Choosing moments to bound the energy of a six-site cluster with eight bonds in the Hubbard model

The six sites have one orbital each, and the eight bonds are 1–2–3–4–5, 1–4, 1–5, 1–6 and 3–6. The Hamiltonian is H = −t Σ hᵢⱼ + U Σ nᵢ↑nᵢ↓, where hᵢⱼ = Σσ (c†ᵢσ cⱼσ + h.c.) hops along a bond. Here t = 1 and U = 6, so energies are in units of t.

E₀ is the lowest energy of this finite lattice model with eight electrons. Which of 10 families of constraints raise a lower bound on it most?

Bounds are rounded outwards (lower ones down, upper ones up). Unless stated otherwise, gaps and percentages come from the printed numbers.

The one-electron levels are −2.796, −0.853, 0 (twice), 1.195 and 2.454, so eight free electrons close a shell below a gap of 1.195, at a total of −7.30. With the interaction, the best determinant found, which breaks spin symmetry with |n↑ − n↓| up to 0.74, gives E₀ ≤ 7.741, and a numerical eigenvector of spin 0 over 225 determinants gives E₀ ≤ 7.112. Their difference, 0.629, serves as the correlation energy.

A ground state makes the matrix ⟨A†B⟩ positive semidefinite for A, B in any list of operators, and has ⟨A†(Σnᵢ − 8)⟩ = 0, so the least ⟨H⟩ under these conditions is a lower bound. The first list has 1, cᵢσ, nᵢ, nᵢ↑nᵢ↓, cᵢ↑cᵢ↓, the spins Sᵢ and their adjoints. Averaging over spin rotations and the symmetry (2↔6) leaves 86 unknown moments, and the bound is 4.706. No state has the optimal moments found. They make site 5 empty, single and double with probabilities p₀ = 0.000, p₁ = 1.000 and p₂ = 0.000, for which Cauchy–Schwarz limits √(⟨h₁₅⟩² + ⟨h₄₅⟩²) to √(8p₁)(√p₀ + √p₂) = 0.00, yet they have √(1.174² + 1.381²) = 1.81.

At site 3 the equations of motion are
  [c₃↑, H] = −c₂↑ − c₄↑ − c₆↑ + 6n₃↓c₃↑,
  [n₃↓c₃↑, H] = 6n₃↓c₃↑ − (n₃↓c₂↑ − S⁻₃c₂↓ + c†₂↓c₃↑c₃↓) − (n₃↓c₄↑ − S⁻₃c₄↓ + c†₄↓c₃↑c₃↓) − (n₃↓c₆↑ − S⁻₃c₆↓ + c†₆↓c₃↑c₃↓).
They suggest some of these 10 candidates, each taken together with adjoints, spin-rotated images and i ↔ j:
- Hubbard operators: nᵢ↓cᵢ↑ on the 6 sites
- bond hops: c†ᵢσ cⱼσ′ on the 8 bonds
- bond pairs: cᵢσ cⱼσ′ on the 8 bonds
- spin-dressed electrons: Sᶻᵢcⱼ↑ + S⁻ᵢcⱼ↓ on the 8 bonds
- charge-dressed electrons: nᵢcⱼ↑ on the 8 bonds
- assisted hops: Σσ (nᵢ,−σ − ½)c†ᵢσ cⱼσ on the 8 bonds
- distant hops: c†ᵢσ cₖσ′ on the 7 pairs i, k two bonds apart
- distant pairs: cᵢσ cₖσ′ on the 7 pairs i, k two bonds apart
- three-site density matrices: ρ ⪰ 0 on the 13 connected triples
- stationarity conditions: ⟨[H, A†B]⟩ = 0, true of any eigenstate, for A and B of the form cᵢ↑ or nᵢ↓cᵢ↑

Each round tries every candidate left. The table gives the share of the remaining gap that it closes, and the best is kept. A row ends when its family is kept. We stop after six rounds. Figures for sets whose bounds aren't printed use unrounded values.

candidate | round 1 | round 2 | round 3 | round 4 | round 5 | round 6
Hubbard operators | 67%
bond hops | 51% | 14% | 7% | 8% | 7% | 6%
bond pairs | 23% | <0.1% | 7% | 1% | 3% | 4%
spin-dressed electrons | 0% | 57% | 32%
charge-dressed electrons | 19% | 31% | 8% | 16%
assisted hops | 42% | 17% | 10% | 6% | 8% | 6%
distant hops | 2% | 0% | 2% | 0.5% | 3% | 3%
distant pairs | 1% | 0% | 0% | 0% | 0% | <0.1%
three-site density matrices | 67% | 64%
stationarity conditions | 0% | 2% | 12% | 6% | 9%

round | added | moments | largest block | seconds for the kept set | E₀ ≥ | gap/correlation energy
1 | Hubbard operators | 118 | 10 | 0.04 | 6.322 | 126%
2 | three-site density matrices | 678 | 10 | 0.5 | 6.827 | 45%
3 | spin-dressed electrons | 718 | 22 | 0.7 | 6.918 | 31%
4 | charge-dressed electrons | 807 | 34 | 0.8 | 6.950 | 26%
5 | stationarity conditions | 817 | 34 | 0.9 | 6.965 | 23%
6 | assisted hops | 885 | 34 | 1.4 | 6.974 | 22%

The spin-dressed electrons work together with the Hubbard operators: they raise the bound by under 0.001 in round 1, but by 0.448 in round 2. Once the three-site density matrices are in, the gain from spin-dressed electrons falls from 0.448 to 0.091. Leaving one family out of the final set multiplies its gap by 2.8 (Hubbard operators), 1.92 (three-site density matrices), 1.49 (spin-dressed electrons), 1.24 (charge-dressed electrons), 1.09 (stationarity conditions) and 1.07 (assisted hops).

Here are some uncertified moments of the optima found, beside the symmetry-averaged trial state's. Spin correlations are left out where the energy needn't fix them yet.

moment | round 1 | round 2 | round 6 | trial state
⟨n₁⟩ | 1.274 | 1.330 | 1.342 | 1.334
⟨n₂⟩ | 1.409 | 1.370 | 1.381 | 1.474
⟨n₃⟩ | 1.344 | 1.355 | 1.363 | 1.334
⟨n₄⟩ | 1.271 | 1.273 | 1.278 | 1.184
⟨n₅⟩ | 1.293 | 1.302 | 1.256 | 1.200
⟨n₁↑n₁↓⟩ | 0.298 | 0.354 | 0.374 | 0.372
⟨n₂↑n₂↓⟩ | 0.421 | 0.383 | 0.394 | 0.486
⟨n₃↑n₃↓⟩ | 0.365 | 0.376 | 0.390 | 0.367
⟨n₄↑n₄↓⟩ | 0.287 | 0.295 | 0.303 | 0.221
⟨n₅↑n₅↓⟩ | 0.293 | 0.316 | 0.275 | 0.240
⟨h₁₂⟩ | 0.798 | 0.813 | 0.841 | 0.947
⟨h₁₄⟩ | 0.399 | 0.330 | 0.227 | −0.088
⟨h₁₅⟩ | 0.766 | 0.715 | 0.722 | 0.796
⟨h₂₃⟩ | 0.851 | 0.741 | 0.715 | 0.660
⟨h₃₄⟩ | 0.774 | 0.880 | 0.920 | 1.027
⟨S₁·S₂⟩ | – | −0.140 | −0.127 | −0.146
⟨S₁·S₄⟩ | – | 0.026 | −0.024 | −0.014
⟨S₁·S₅⟩ | – | −0.003 | −0.033 | −0.112
⟨S₂·S₃⟩ | – | −0.051 | −0.086 | −0.058

The mean occupations per one-electron orbital, each rounded on its own, are:

level | round 1 | round 2 | round 6 | trial state
−2.796 | 1.999 | 1.984 | 1.959 | 1.916
−0.853 | 1.998 | 1.888 | 1.862 | 1.800
0.000 | 1.611 | 1.615 | 1.669 | 1.852
1.195 | 0.645 | 0.684 | 0.633 | 0.358
2.454 | 0.135 | 0.212 | 0.207 | 0.222

With the multipliers checked in interval arithmetic, the families kept give 6.974 ≤ E₀ ≤ 7.112. For other values of U, here is the bracket with the first list and Hubbard operators, and the share of it that one more family closes.

U | −8 | −2 | 1 | 2 | 4 | 8 | 16
E₀ ≤ | −34.102 | −13.150 | −4.612 | −2.071 | 2.669 | 11.390 | 27.674
E₀ ≥ | −34.641 | −13.325 | −4.673 | −2.281 | 2.110 | 10.465 | 26.741
bond hops | 3% | 10% | 16% | 14% | 15% | 13% | 15%
bond pairs | 0% | 0% | 0% | 0% | 0% | 0% | 0%
spin-dressed electrons | 21% | 46% | 71% | 70% | 65% | 51% | 52%
charge-dressed electrons | 48% | 54% | 44% | 36% | 33% | 28% | 32%
assisted hops | 5% | 0.4% | 1% | 4% | 16% | 18% | 26%
distant hops | 0% | 0% | 0% | 0% | 0% | 0% | 0.2%
distant pairs | 0% | 0% | 0% | 0% | 0% | 0% | 0%
three-site density matrices | 65% | 67% | 79% | 79% | 74% | 57% | 57%
stationarity conditions | 1% | 3% | 1% | 1% | 4% | 1% | 2%